Grand potential of free fermions on a two-dimensional net with coordination 3, 5 and 6 at T = 1/4

The infinite net has sites A, B and C in each cell (r₁,r₂). The bonds are A–B(−1,0), A–C, A–C(0,−1), B–B(0,1), B–C, B–C(0,−1), B–C(0,1) and their translates, where a bare letter means cell 0. Spinless fermions hop with the one-particle matrix h, whose elements are −1 on every bond, with site energies −1 on A, C and 1 on B measured from the chemical potential. With Boltzmann's constant 1, bound W = −1/6 − T ln 2 − Ω, where Ω is the grand potential per site.

Bounds are rounded outwards (lower ones down, upper ones up), and the gaps between them come from the printed numbers. The factor by which the site weights grow is rounded up to a multiple of 1/2.

Over h's eigenvalues ε, Ω = ⟨ε⟩/2 − T⟨ln 2cosh(ε/2T)⟩. So W is the mean of g(x) = (1/4) ln cosh(2√x) over the spectrum of x = h². As a sum of T ln(1 + x/ν²) over Matsubara frequencies ν, g has derivatives of alternating sign. The absolute entries of h map the site weights (2, 4, 3) to (12, 23, 19), at most 13/2 times as much, so x ≤ 169/4.

Summing the squares in a row of hᵏ gives the diagonal of h²ᵏ.
At A, h²: 4×1² = 4; h⁴: 4² + 4×2² + 9×1² = 41; h⁶: 2×12² + 9² + 8² + 2×5² + 4×4² + 3×3² + 10×2² + 10×1² = 624; h⁸: 41² + 2×37² + 2×33² + 2×22² + 2×21² + 20² + 2×19² + 2×18² + 2×17² + 10² + 8×7² + 2×6² + 2×5² + 5×4² + 6×3² + 6×2² + 12×1² = 11579.
At B, h²: 7×1² = 7; h⁴: 7² + 5×2² + 10×1² = 79; h⁶: 2×14² + 3×13² + 9² + 2×5² + 2×4² + 5×3² + 12×2² + 8×1² = 1163; h⁸: 79² + 48² + 2×38² + 2×33² + 2×32² + 2×25² + 2×21² + 2×19² + 2×18² + 2×15² + 10² + 2×8² + 2×7² + 6×6² + 4×5² + 4×4² + 12×3² + 8×2² + 4×1² = 20461.
At C, h²: 6×1² = 6; h⁴: 6² + 2×3² + 3×2² + 11×1² = 77; h⁶: 14² + 3×13² + 2×12² + 2×9² + 4×4² + 3×3² + 10×2² + 12×1² = 1296; h⁸: 77² + 2×55² + 48² + 2×37² + 2×32² + 2×27² + 2×25² + 20² + 4×18² + 2×17² + 4×8² + 4×7² + 4×6² + 4×5² + 5×4² + 8×3² + 4×2² + 10×1² = 24925.

For k = 0, 1, …, the moments mₖ = ⟨xᵏ⟩ begin 1, 17/3, 197/3, 3083/3, 56965/3, 1155097/3, 24744407/3, 548941879/3. The means of (169/4 − x)xᵏ begin 439/12, 695/4, 6987/4, 293167/12, 1668899/4, 96233765/12.

A Gauss, Radau or Lobatto rule replaces the spectrum by a few weighted nodes with the same moments up to order K, fixing none, one or both ends of x's range as nodes. The others are the roots of a polynomial that is orthogonal under the weight which vanishes at those ends. The rule integrates a Hermite interpolant of g, whose remainder has one sign, so rules with a node at 0 give lower bounds and the others upper bounds.
K = 1: Lobatto gives (439/507) g(0) + (68/507) g(169/4), so W ≥ 0.412.
   Gauss gives g(17/3), so W ≤ 1.017.
K = 2: Radau gives (302/591) g(0) + (289/591) g(197/17), so W ≥ 0.747.
   Radau gives 0.9755 g(2085/439) + 0.02446 g(169/4) ≈ 0.8940 + 0.0753, so W ≤ 0.970.
K = 3: Lobatto gives 0.4568 g(0) + 0.5368 g(6987/695) + 0.006394 g(169/4) ≈ 0 + 0.7580 + 0.0197, so W ≥ 0.777.
   Gauss, from the roots of 151x² − 2950x + 6801, gives 0.788932 g(2.67045) + 0.211068 g(16.8660) ≈ 0.50819 + 0.39683, so W ≤ 0.906.
K = 4: Radau, from the roots of 6801x² − 180527x + 858608, gives 0.3287 g(0) + 0.5652 g(6.208) + 0.1061 g(20.34) ≈ 0 + 0.606 + 0.221, so W ≥ 0.827.
   Radau, from the roots of 2427327x² − 42498314x + 85944837, gives 0.74405 g(2.333) + 0.25423 g(15.175) + 0.0017213 g(169/4) ≈ 0.4397 + 0.4511 + 0.0053, so W ≤ 0.897.
K = 5: Lobatto, from the roots of x² − 24.9805x + 110.527, gives 0.3105 g(0) + 0.5638 g(5.746) + 0.1253 g(19.23) + 0.0003832 g(169/4) ≈ 0 + 0.578 + 0.253 + 0.001, so W ≥ 0.832.
   Gauss, from the roots of 423331x³ − 13670190x² + 100980698x − 109591303, gives 0.5534 g(1.307) + 0.3758 g(9.013) + 0.07083 g(21.97) ≈ 0.222 + 0.499 + 0.154, so W ≤ 0.875.

Gaps are relative to the last row's midpoint, W ≈ 0.855, and some odd K are skipped.
K | W ≥ | W ≤ | gap/W
6 | 0.844 | 0.872 | 3.3%
7 | 0.846 | 0.864 | 2.1%
8 | 0.850 | 0.862 | 1.4%
10 | 0.8525 | 0.8576 | 0.60%
12 | 0.8537 | 0.8561 | 0.28%
14 | 0.8542 | 0.8554 | 0.14%
16 | 0.85451 | 0.85505 | 0.063%
18 | 0.85464 | 0.85490 | 0.030%
20 | 0.85469 | 0.85483 | 0.016%
These rules and 20 exact moments took 0.2 s. The high-temperature series begins 17/6 − 197/9 + 49328/135 − 1549448/189 ≈ −7852, with growing terms. At K = 8, knowing only x ≤ 169/2 gives W ≤ 0.863, and having no ceiling W ≤ 0.864, which multiply the gap by 1.1 and 1.2.

The derivatives of ½√x tanh(√x/2T) and of √x alternate too. At K = 20, the first gives the energy −1.16600 ≤ ⟨H − μN⟩ ≤ −1.16515 per site, hence for the entropy s = (⟨H − μN⟩ − Ω)/T, 0.1145 ≤ s ≤ 0.1186. The second gives −1.183 ≤ Ω ≤ −1.172 at T = 0.